The saturation field of the Kondo–Hubbard model on the tetragonal lattice

Spin-½ electrons move on an infinite three-dimensional lattice. Each site i also has a localized spin ½, labelled i′. The bond vectors, in the lattice basis, are of two types:
  α (in the layers): (1,0,0), (0,1,0), with t = 1
  β (between layers): (0,0,1), with t = 0.8
Each site has six bonds.

  H = −Σ_bonds t T_ij + Σ_sites [U d_i + J_K S_i·S_i′],

with T_ij = Σ_σ (c†_iσ c_jσ + h.c.), n_i = n_i↑ + n_i↓, d_i = n_i↑ n_i↓ and S_i the spin at i. Here U = 3 and J_K = 6. There is n = 1 electron per site. A field adds −ω times the total Sᶻ. What is the least ω = ω_c at which the state with all spins up is a ground state?

Bounds are rounded outwards (lower ones down, upper ones up), and Lanczos's values of Δ up. Percentages come from the printed bounds.

A lower bound on ω_c. The polarized state cannot hop, and is an eigenstate of H with energy 1.5 per site. If one flipped spin changes H by Δ, a dilute gas of them wins for ω < −Δ. Apply 2 S⁻_i − S⁻_i′, summed over the cells R with phase exp(ik·R) at k = (π, π, π). Lanczos's recursion from this state has the diagonal elements −5.4, 5931/4195, ≈−1.0768, ≈0.78996, ≈−0.46717 and squared couplings 20.136, ≈27.630, ≈37.107, ≈25.556. Numbers marked ≈ are rounded from exact fractions, which the later steps use. Two vectors give Δ ≤ −7.6271, and further ones −8.5859, −9.4309 and −9.8547.
A larger basis has every configuration, up to translation, that H reaches in a few steps from a flip within one site. With 130 of them, the lowest Δ is about −6.000 at k = (0, 0, 0), −6.221 at (0, 0, π/2), −6.454 at (0, 0, π), −6.730 at (0, π, 0), −7.673 at (0, π, π), −8.186 at (π, π, 0) and −9.938 at (π, π, π). At k = (π, π, π) the proved bounds are:
steps | configurations | ω_c is at least
1 | 8 | 7.6760
2 | 26 | 8.7091
3 | 64 | 9.4491
4 | 130 | 9.9383
6 | 378 | 10.4760
8 | 834 | 10.7365
The flip can also fall apart. A hole at k = (π, π, π) changes H by at most −7.1000, and a distant down electron at k = (0, 0, 0) by at most −4.1000, so ω_c ≥ 11.2, which is better.

An upper bound. Spread the terms of one cell of H − ωSᶻ − μ Σ n_i over equivalent places in a cluster operator h, or in several (I, II, …). The whole is then a positive sum of symmetric copies of these, so if all spins up is lowest in each, it is an exact ground state. The table has the least ω for which this was proved, with each type of term's total shared equally and with the shares optimized. In equal sharing, each of several clusters counts once for every symmetric copy that it has per cell. Sites are named by position, so 100 is the site at (1,0,0).
row | sites | bonds | equal weights | optimized | excess over 11.2 | seconds
(a) | 000 010; 000 001 | 1α; 1β | 14.058 | 13.303 | 19% | 0.2
(b) | 000 001 010 | 1α 1β | 14.757 | 12.727 | 14% | 0.2
(c) | 000 001 010 011 | 2α 2β | 12.479 | 12.479 | 11% | 0.6
(d) | 000 001 010 100 | 2α 1β | 14.467 | 12.413 | 11% | 0.7

Row (a), with sites numbered from 1 as listed, has bonds α 12 in I and β 12 in II. At ω = 13.31 and μ = 0.517, take
  h on I = −2 T_12 + 3.959(S_1·S_1′ + S_2·S_2′)/2 + 2.19(d_1 + d_2)/2 − 0.385(n_1 + n_2)/2 − 9.296(Sᶻ_1 + Sᶻ_2)/2 − 8.783(Sᶻ_1′ + Sᶻ_2′)/2.
  h on II = −0.8 T_12 + 2.041(S_1·S_1′ + S_2·S_2′)/2 + 0.81(d_1 + d_2)/2 − 0.132(n_1 + n_2)/2 − 4.014(Sᶻ_1 + Sᶻ_2)/2 − 4.527(Sᶻ_1′ + Sᶻ_2′)/2.
All spins up has −8.43475 and −3.89225. With Sᶻ lower by ½, 1, 3/2, … the lowest levels exceed that by about 0.02, 0.002, 2.94, 3.78, 7.26, 8.81, 13.45, 18.08 on I; 0.01, 0.001, 1.24, 1.81, 3.58, 4.50, 6.55, 8.54 on II. So ω_c ≤ 13.31. The table's 13.303 has a separate certificate, not shown, with less rounded coefficients.

Row (b) has bonds α 13, β 12. At ω = 12.73 and μ = 1.252, take
  h = −2 T_13 − 0.8 T_12 + 1.88 S_1·S_1′ + 2.137 S_2·S_2′ + 1.983 S_3·S_3′ + 2.436 d_1 − 0.641 d_2 + 1.205 d_3 − 1.135 n_1 + 0.403 n_2 − 0.52 n_3 − 5.632 Sᶻ_1 − 2.657 Sᶻ_2 − 4.441 Sᶻ_3 − 3.989 Sᶻ_1′ − 4.535 Sᶻ_2′ − 4.206 Sᶻ_3′.
All spins up has −12.482. The levels exceed that by about 0.01, 0.001, 0.67, 1.46, 4.06, 4.81, 8.36, 9.82, 13.50, 15.84, 21.13, 25.46. So ω_c ≤ 12.73. The table's 12.727 has a separate certificate.

Row (c) has bonds α 13 24, β 12 34. At ω = 12.48 and μ = 1.5, take
  h = −2(T_13 + T_24)/2 − 0.8(T_12 + T_34)/2 + 6(S_1·S_1′ + S_2·S_2′ + S_3·S_3′ + S_4·S_4′)/4 + 3(d_1 + d_2 + d_3 + d_4)/4 − 1.5(n_1 + n_2 + n_3 + n_4)/4 − 12.48(Sᶻ_1 + Sᶻ_2 + Sᶻ_3 + Sᶻ_4)/4 − 12.48(Sᶻ_1′ + Sᶻ_2′ + Sᶻ_3′ + Sᶻ_4′)/4.
All spins up has −12.48. The levels exceed that by about 0.16, 0.0005, 0.72, 1.02, 2.61, 3.22, 5.03, 5.60, 8.15, 9.46, 11.97, 13.50, 16.32, 18.72, 22.00, 24.96. So ω_c ≤ 12.48. The table's 12.479 has a separate certificate.

Row (d) has bonds α 13 14, β 12. At ω = 12.42 and μ = 1.016, take
  h = −2(T_13 + T_14)/2 − 0.8 T_12 + 1.335 S_1·S_1′ + 1.573 S_2·S_2′ + 3.092(S_3·S_3′ + S_4·S_4′)/2 + 2.371 d_1 + 0.092 d_2 + 0.537(d_3 + d_4)/2 − 1.065 n_1 + 0.075 n_2 − 0.026(n_3 + n_4)/2 − 5.11 Sᶻ_1 − 2.234 Sᶻ_2 − 5.076(Sᶻ_3 + Sᶻ_4)/2 − 2.763 Sᶻ_1′ − 3.256 Sᶻ_2′ − 6.401(Sᶻ_3′ + Sᶻ_4′)/2.
All spins up has −11.936. The levels exceed that by about 0.01, 0.002, 0.59, 1.10, 1.80, 2.30, 4.04, 4.51, 7.13, 8.63, 11.19, 12.92, 15.58, 17.28, 21.49, 24.84. So ω_c ≤ 12.42. The table's 12.413 has a separate certificate.

Row (d) is best, and equal weights reach only 12.479. Result: 11.2 ≤ ω_c ≤ 12.413. So no larger complex can lie more than 1.213 per flip below the best of the trial states. The upper bound comes from the separate certificate for row (d).